Bounds on ground-state correlations in the Hubbard model with exchange on the distorted diamond chain at n = 5/6

Spin-½ electrons move on an infinite one-dimensional lattice with sites A, B and C in each cell. Each cell's bonds, with the far end's cell offset in brackets, are of two types:
  α (strong sides): A–B, C–A(1), with t = 1, J = 1
  β (weak sides): A–C, B–A(1), with t = 0.5, J = 0.25
Coordination numbers are 4 for A, and 2 for B and C.

  H = Σ_bonds [−t T_ij + J S_i·S_j] + Σ_sites U d_i,

with T_ij = Σ_σ (c†_iσ c_jσ + h.c.), n_i = n_i↑ + n_i↓, d_i = n_i↑ n_i↓ and S_i the spin at i. Here U = 4. There are n = 5/6 electrons per site, or 5/2 per cell, and e is the ground-state energy per site. What can be proved about ⟨d(A0)⟩ and ⟨n(B0)⟩ and about other local means, in any ground state averaged over the translations and point symmetries of H? Sites are named by position, so B1 is site B of cell 1.

Bounds and proved ranges are rounded outwards (lower ends down, upper ends up). Percentages and ratios come from the printed numbers.

Averaging also over spin rotations changes none of the means bounded here. The state's expectation values (moments) have the given density, and obey four more kinds of constraint. Minimizing and maximizing a mean over all symmetric moments that do so is a semidefinite program, whose dual certifies the range.

Positivity: ⟨O†O⟩ ≥ 0 for every O on one bond, and for all linear combinations of the following. Operators are taken from windows: those of radius 0 to 2, counted in bonds, around the site A0 hold 1, 5 and 7 sites. The largest supplies c_i; b_i. That of radius 1 supplies S_i; {n_i, n_i²}; c_i c_i; c†_i c_j; c_i c_j; ñ_i c_j; S_i c_j; c†_i c_j c_j; S_i S_j; S_i c_l; S_i b_j. Here a pair i, j is a bond; l is two bonds from i; ñ_i = n_i − 1; b_iσ = (2n_i,−σ − 1)c_iσ. Adjoints and all spin components are included. Positivity is also imposed for all O on the sites A0 B0 C0 A1. These involve 849 moments and give e ≥ −0.8497.

Energy: a ground state lies below every trial state. Uncorrelated sites, filled at random so as to minimize just the on-site terms, have energy 0. A Hartree–Fock state in a quadrupled cell (local spins up to 0.43, hardly any net spin, densities that differ by up to 0.28 on equivalent sites) gives e ≤ −0.6185. Matrix-product states of bond dimension 16, 40 and 100 give e ≤ −0.8007, −0.8027 and −0.8029. So the moments' energy is held below −0.8029.

Stationarity: ⟨[H, O]⟩ = 0 for every number-conserving O. A search among O of low degree gave 14 independent equations with no new moments, raising the bound to −0.8492. Examples follow. We write X_ij = Σ_σ (c†_iσ c_jσ + h.c.) n_i,−σ and S_ij = ½ c†_i σ c_j + h.c. (σ being the Pauli matrices).
O = Σ_σ c†_iσ c_jσ − h.c., with i = B1, j = A1, gives after merging equivalent terms
  −2⟨n(A1)⟩ + 2⟨n(B1)⟩ − 4.75⟨X(A1,B1)⟩ + 4.75⟨X(B1,A1)⟩ + 0.5⟨T(B1,C1)⟩ − 0.5⟨T(A1,A2)⟩ + 0.5⟨T(B0,B1)⟩ + ⟨T(C0,B1)⟩ − 0.25⟨S(C1)·S(A1,B1)⟩ + 0.25⟨S(A2)·S(A1,B1)⟩ − 0.25⟨S(B0)·S(A1,B1)⟩ − ⟨S(C0)·S(A1,B1)⟩ = 0.
From the best trial state's unrounded means these terms are about −1.78, 1.61, −2.00, 1.52, −0.03, −0.02, 0.10, 0.43, −0.01, −0.004, 0.01 and 0.17, which cancel to two decimals. Without stationarity, the moments found at the lowest and highest ⟨d(A0)⟩ make it 1.54 and −1.53.
O = Σ_σ c†_iσ c_jσ − h.c., with i = C1, j = A1, gives after merging equivalent terms
  −⟨n(A1)⟩ + ⟨n(B1)⟩ − 4.1875⟨X(A1,C1)⟩ + 4.1875⟨X(C1,A1)⟩ + ⟨T(B1,C1)⟩ − ⟨T(A1,A2)⟩ + 0.5⟨T(B0,C1)⟩ + ⟨T(C0,C1)⟩ − ⟨S(B1)·S(A1,C1)⟩ + ⟨S(A2)·S(A1,C1)⟩ − 0.25⟨S(B0)·S(A1,C1)⟩ − ⟨S(C0)·S(A1,C1)⟩ = 0.
From the best trial state's unrounded means these terms are about −0.8882, 0.8059, −0.3512, 0.3233, −0.0638, −0.0464, −0.0402, 0.1962, 0.0016, −0.0342, 0.0008 and 0.0962, which cancel to four decimals. Without stationarity, the moments found at the lowest and highest ⟨d(A0)⟩ make it 0.53 and −0.42.

Stability: the state is a ground state of H − μN for some chemical potential μ, so ⟨O†[H − μN, O]⟩ ≥ 0. This is imposed for linear combinations of one-site operators from the window of radius 1. Since μ is unknown, they have to conserve N. For Hermitian O it is the sum rule ⟨[O, [H, O]]⟩ ≥ 0:
  O = n(A0) gives 2⟨T(A0,B0)⟩ + ⟨T(A0,C0)⟩ ≥ 0;
  O = d(A0) gives 2⟨X(A0,B0)⟩ + ⟨X(A0,C0)⟩ ≥ 0;
  O = Sᶻ(A0) gives 0.5⟨T(A0,B0)⟩ − (4/3)⟨S(A0)·S(B0)⟩ + 0.25⟨T(A0,C0)⟩ − (1/3)⟨S(A0)·S(C0)⟩ ≥ 0.

The table has the proved ranges as constraints are added, and then as some are weakened again.
constraints | ⟨d(A0)⟩ | ⟨n(B0)⟩ | seconds
single bonds and energy | 0.000 to 0.642 | 0.436 to 1.082 | <0.1
positivity and energy | 0.016 to 0.167 | 0.726 to 0.904 | 7
+ stationarity | 0.055 to 0.107 | 0.772 to 0.854 | 6
+ stability | 0.055 to 0.107 | 0.772 to 0.854 | 7
all four, with the mean-field ceiling −0.6185 | 0.020 to 0.195 | 0.720 to 0.935 | 7
no energy ceiling | 0.000 to 0.721 | 0.446 to 1.231 | 6
no energy ceiling and no stability | 0.000 to 0.851 | 0.336 to 1.247 | 6
For ⟨d(A0)⟩, stationarity narrows the range by 66%. With no ceiling it is 14 times as wide, and there stability cuts 15% of the range. For ⟨n(B0)⟩, stationarity narrows the range by 54%. With no ceiling it is 9.6 times as wide, and there stability cuts 14% of the range.

With all constraints, the proved ranges are these, beside uncertified values.
mean | bonds apart | proved range | best trial state | mean field
⟨n(B0)⟩ | 0 | 0.772 to 0.854 | 0.806 | 0.846
⟨n(A0)⟩ | 0 | 0.793 to 0.955 | 0.888 | 0.808
⟨d(A0)⟩ | 0 | 0.055 to 0.107 | 0.071 | 0.104
⟨d(B0)⟩ | 0 | 0.021 to 0.052 | 0.030 | 0.046
⟨T(A0,B0)⟩ | 1 | 0.853 to 1.101 | 1.011 | 0.981
⟨T(A0,C0)⟩ | 1 | 0.144 to 0.620 | 0.265 | 0.324
⟨T(B0,C1)⟩ | 2 | −0.956 to 1.047 | −0.080 | 0.021
⟨T(B0,C0)⟩ | 2 | −0.386 to 0.707 | −0.064 | −0.120
⟨T(B0,B1)⟩ | 2 | −0.604 to 0.672 | 0.196 | 0.106
⟨S(A0)·S(C0)⟩ | 1 | −0.189 to 0.083 | −0.041 | −0.063
⟨S(A0)·S(B0)⟩ | 1 | −0.350 to −0.217 | −0.313 | −0.162
⟨S(B0)·S(C0)⟩ | 2 | −0.286 to 0.145 | 0.061 | 0.130
⟨n(A0) n(B0)⟩ | 1 | 0.577 to 0.701 | 0.630 | 0.556
⟨n(A0) n(C0)⟩ | 1 | 0.609 to 0.798 | 0.700 | 0.649
⟨n(B0) n(B1)⟩ | 2 | 0.434 to 0.811 | 0.630 | 0.698
⟨n(B0) n(C1)⟩ | 2 | 0.371 to 0.893 | 0.655 | 0.731

The sign of the spin correlation is antiferromagnetic for ⟨S(A0)·S(B0)⟩, and left open for ⟨S(A0)·S(C0)⟩ and ⟨S(B0)·S(C0)⟩. The ranges prove, for instance, ⟨d(A0)⟩ > ⟨d(B0)⟩, ⟨T(A0,B0)⟩ > ⟨T(A0,C0)⟩ and ⟨S(A0)·S(C0)⟩ > ⟨S(A0)·S(B0)⟩. They exclude the mean-field value of ⟨S(A0)·S(B0)⟩ and ⟨n(A0) n(B0)⟩. The energy itself is known to 5.8% of the 0.8029 gained over the uncorrelated sites: −0.8492 ≤ e ≤ −0.8029.